Moment hierarchy for the spin-1/2 Heisenberg model on a modulated body-centred cubic lattice, J = (0.4, 0.3, 1, 1)

Spins 1/2 sit on an infinite body-centred cubic lattice with a periodic pattern of couplings. Its 3D cell has three sites (A1, A2, B), and A2(−1,0,0) is A2 shifted by (−1,0,0) cells. Each cell's twelve bonds form four symmetry classes:
class 1, J₁ = 0.4: A1–A2, A1–A2(−1,0,0) (making chains)
class 2, J₂ = 0.3: A1–B(0,1,0), A1–B(1,1,0), A2–B(0,−1,1), A2–B(1,−1,1) (making one-dimensional strands)
class 3, J₃ = 1: A1–B, A1–B(1,0,0), A2–B(0,0,1), A2–B(1,0,1) (making one-dimensional strands)
class 4, J₄ = 1: A1–A2(0,1,0), A1–A2(−1,1,0) (making chains)
H = Σ J Sᵢ·Sⱼ counts each bond once, with ħ = 1. Bound the ground-state energy per site, e.

Bounds and proved ranges are rounded outwards (lower ends down, upper ends up), and a tiny safety margin can shift even round values. Gaps and percentages come from the printed numbers.

Let c₁, c₂, c₃, c₄ be the means of ⟨S·S⟩ over each class. Then e = (4/15)c₁ + 0.4 c₂ + (4/3)c₃ + (2/3)c₄. Squares give a first bound. Their four-spin terms cancel by S×S = iS, and an unbonded pair is given its extreme S·S.
Let S be A1's spin, and L₁ the sum over A2, A2(−1,0,0), L₂ the sum over B(0,1,0), B(1,1,0), L₃ the sum over B, B(1,0,0) and L₄ the sum over A2(0,1,0), A2(−1,1,0). For U = −3.45 S − 0.18 L₁ − 0.13 L₂ − 0.5 L₃ − 0.49 L₄ + iS×(0.35 L₁ + 0.26 L₂ + L₃ + 0.98 L₄) and V = 1.73 + S·(0.35 L₁ + 0.26 L₂ + L₃ + 0.98 L₄),
  0 ≤ U†·U + V² = 11.919775 + 4.6195 S·L₁ + 3.4554 S·L₂ + 11.81 S·L₃ + 11.613 S·L₄ + 0.124275 L₁² + 0.1833 L₁·L₂ + 0.705 L₁·L₃ + 0.6909 L₁·L₄ + 0.0676 L₂² + 0.52 L₂·L₃ + 0.5096 L₂·L₄ + L₃² + 1.96 L₃·L₄ + 0.9604 L₄².
On average S·L₁ = 2c₁, S·L₂ = 2c₂, S·L₃ = 2c₃, S·L₄ = 2c₄, L₁² ≤ 2, L₁·L₂ ≤ 1, L₁·L₃ ≤ 1, L₁·L₄ ≤ 1, L₂² ≤ 2, L₂·L₃ ≤ 1, L₂·L₄ ≤ 1, L₃² ≤ 2, L₃·L₄ ≤ 1 and L₄² ≤ 2, so 9.239 c₁ + 6.9108 c₂ + 23.62 c₃ + 23.226 c₄ ≥ −20.793125.
Let S be B's spin, and L₂ the sum over A1(0,−1,0), A1(−1,−1,0), A2(0,1,−1), A2(−1,1,−1) and L₃ the sum over A1, A1(−1,0,0), A2(0,0,−1), A2(−1,0,−1). For U = −3.42 S − 0.14 L₂ − 0.5 L₃ + iS×(0.27 L₂ + L₃) and V = 1.71 + S·(0.27 L₂ + L₃),
  0 ≤ U†·U + V² = 11.6964 + 3.5793 S·L₂ + 11.68 S·L₃ + 0.074275 L₂² + 0.545 L₂·L₃ + L₃².
On average S·L₂ = 4c₂, S·L₃ = 4c₃, L₂² ≤ 6, L₂·L₃ ≤ 4 and L₃² ≤ 6, so 14.3172 c₂ + 46.72 c₃ ≥ −20.32205.
Multiplying by 0.0287 and 0.01403 and adding gives e ≥ −0.88189 + R, with the remainder R = 0.00151 c₁ + 0.00079 c₂ − 0.00005 c₃ + 0.00009 c₄ (rounded away from zero). Since c₁ ≥ −3/4, c₂ ≥ −3/4, c₃ ≤ 1/4 and c₄ ≥ −3/4, R ≥ −0.00181. So e ≥ −0.8837.

Any state bounds e from above. These repeat a unit along the given cell vectors, perhaps with commuting or disjoint gates on top, so that interval arithmetic can evaluate them on the infinite lattice.
optimized unit | repeated by | e ≤
six unentangled spins | (1,1,−2) (1,0,0) (0,1,0) | −0.6666
six spins with 24 commuting gates exp(−iθSᶻSᶻ), one a bond, in local axes | (1,1,−2) (1,0,0) (0,1,0) | −0.7814
one 6-site cluster | (1,1,−2) (1,0,0) (0,1,0) | −0.7139
one 6-site cluster joined by one 4-site and one 2-site gate | (1,1,−2) (1,0,0) (0,1,0) | −0.7514

The matrix ⟨P†Q⟩ over any list of operators is positive semidefinite in every state. A ground state averaged over symmetries keeps its energy, so entries can be equated under translations and 4 point operations, and many vanish or coincide by spin symmetries and time reversal. Optimizing over the remaining entries, or moments, is a semidefinite program, whose dual certificate is verified in interval arithmetic. Lists are centred on A1 and B, with 1 included, and reach is the sum of an operator's sites' distances from the centre, in bonds. For example, with A1, A2, B(0,1,0) as sites 0 to 2, the matrix's real part, summed over components, includes
P \ Q | S₀ | S₁ | S₂ | iS₀×S₁ | iS₀×S₂
S₀ | 3/4 | c₁ | c₂ | −c₁ | −c₂
S₁ | c₁ | 3/4 | ⟨S₁·S₂⟩ | c₁ | 0
S₂ | c₂ | ⟨S₁·S₂⟩ | 3/4 | 0 | c₂
iS₀×S₁ | −c₁ | c₁ | 0 | 3/8 − (1/2)c₁ | (1/2)⟨S₁·S₂⟩
iS₀×S₂ | −c₂ | 0 | c₂ | (1/2)⟨S₁·S₂⟩ | 3/8 − (1/2)c₂

rung | operators added (how many at each centre) | moments | e ≥ | relative gap to −0.7814 | uncertified c₁, c₂, c₃, c₄ | seconds
1 | Sᵢ to reach 1 (9+9) | 22 | −2.0001 | 156% | −0.75, −0.75, −0.75, −0.75 | <0.1
2 | Sᵢ·Sⱼ on bonds to reach 1 (8+8) | 22 | −1.2647 | 62% | −0.42, −0.42, −0.49, −0.49 | <0.1
3 | Sᵢ×Sⱼ on bonds to reach 3 (64+64) | 980 | −0.8715 | 12% | −0.26, −0.25, −0.35, −0.35 | 0.4
4 | rank-2 SᵢSⱼ on bonds to reach 1 (8+8) | 980 | −0.8715 | 12% | −0.26, −0.25, −0.35, −0.35 | 0.5
5 | three-spin products to reach 2 (112+112) | 1398 | −0.8639 | 11% | −0.26, −0.25, −0.35, −0.34 | 1
6 | Sᵢ to reach 2 (35+35); Sᵢ·Sⱼ on bonds to reach 5 (216+216); rank-2 SᵢSⱼ on bonds to reach 3 (64+64) | 4284 | −0.8425 | 7.8% | −0.25, −0.24, −0.34, −0.34 | 18
Rank 2 is the symmetric traceless part of the tensor product. Three-spin products live on connected triples, as Sᵢ(Sⱼ·Sₖ) and Sᵢ·(Sⱼ×Sₖ). The levels of a three-arm star require 2c₁ + c₃ ≥ −1.25, but rungs 1 and 2 have −2.25 and −1.33. Rung 3 has −0.87.

Starting from rung 5's −0.8639, each group of operators is either dropped or extended by one shell, and the extensions' gains were used to choose rung 6:
operators | e ≥ if dropped | next reach (how many) | moments | e ≥ if extended
Sᵢ | −0.8704 | 2 (35+35) | 2364 | −0.8427
Sᵢ·Sⱼ on bonds | −0.8639 | 3 (64+64) | 1740 | −0.8639
Sᵢ×Sⱼ on bonds | −0.8788 | not run | – | –
rank-2 SᵢSⱼ on bonds | −0.8639 | 3 (64+64) | 1740 | −0.8639
three-spin products | −0.8715 | not run | – | –
Dropping Sᵢ×Sⱼ on bonds costs most, 0.0149 or 18% of that rung's gap. Of the extensions that were run, that of Sᵢ gains most, 0.0212 or 26% of that rung's gap. Adding Sᵢ·Sⱼ on bonds gained 0.7354 at first, but none of that is lost by dropping them now.

Rung 6 raises the −0.8837 worked out above to −0.8425, with a separate certificate that isn't printed. So −0.8425 ≤ e ≤ −0.7814, which is 0.1148 to 0.1759 below the unentangled state's −0.6666. Quantum Monte Carlo on 1152 sites at temperature 1/40 gives an uncertified −0.7970 ± 0.0002, 74% of the way from the lower bound to the upper. Minimizing and maximizing a mean under rung 5 and e ≤ −0.7814 bounds it too.
symmetry-averaged mean | rung 6, uncertified | best trial state | proved range
c₁ | −0.247 | −0.241 | −0.384 to −0.013
c₂ | −0.239 | −0.233 | −0.347 to −0.033
c₃ | −0.342 | −0.313 | not run
c₄ | −0.337 | −0.310 | −0.427 to −0.186
S·S on A1–A1(1,0,0) (2 steps) | 0.245 | not run | ≥ 0.079
S·S on A1–A1(0,1,0) (2 steps) | 0.229 | not run | ≥ −0.010
S·S on A1–A1(0,0,1) (3 steps) | −0.225 | not run | not run
S·S on A1–A2(1,0,0) (3 steps) | −0.229 | not run | not run
S·S on A1–A1(2,0,0) (4 steps) | 0.308 | not run | not run

At other values of J₁, rung 5 and a state with commuting gates, its repeating unit and angles chosen afresh for each row, give these bounds, beside the rung's uncertified means:
J₁ | e ≥ | e ≤ | relative gap | c₁ | c₂ | c₃ | c₄ | S·S on A1–A1(1,0,0)
−0.2 | −0.7825 | −0.6972 | 12% | −0.13 | −0.19 | −0.35 | −0.38 | 0.25
0 | −0.8039 | −0.7224 | 11% | −0.19 | −0.22 | −0.35 | −0.37 | 0.25
0.2 | −0.8317 | −0.7505 | 11% | −0.23 | −0.24 | −0.35 | −0.36 | 0.25
0.6 | −0.8995 | −0.7881 | 14% | −0.28 | −0.25 | −0.35 | −0.33 | 0.25
0.8 | −0.9375 | −0.8237 | 14% | −0.29 | −0.26 | −0.35 | −0.32 | 0.25
1.2 | −1.0194 | −0.9273 | 9.9% | −0.32 | −0.26 | −0.35 | −0.30 | 0.25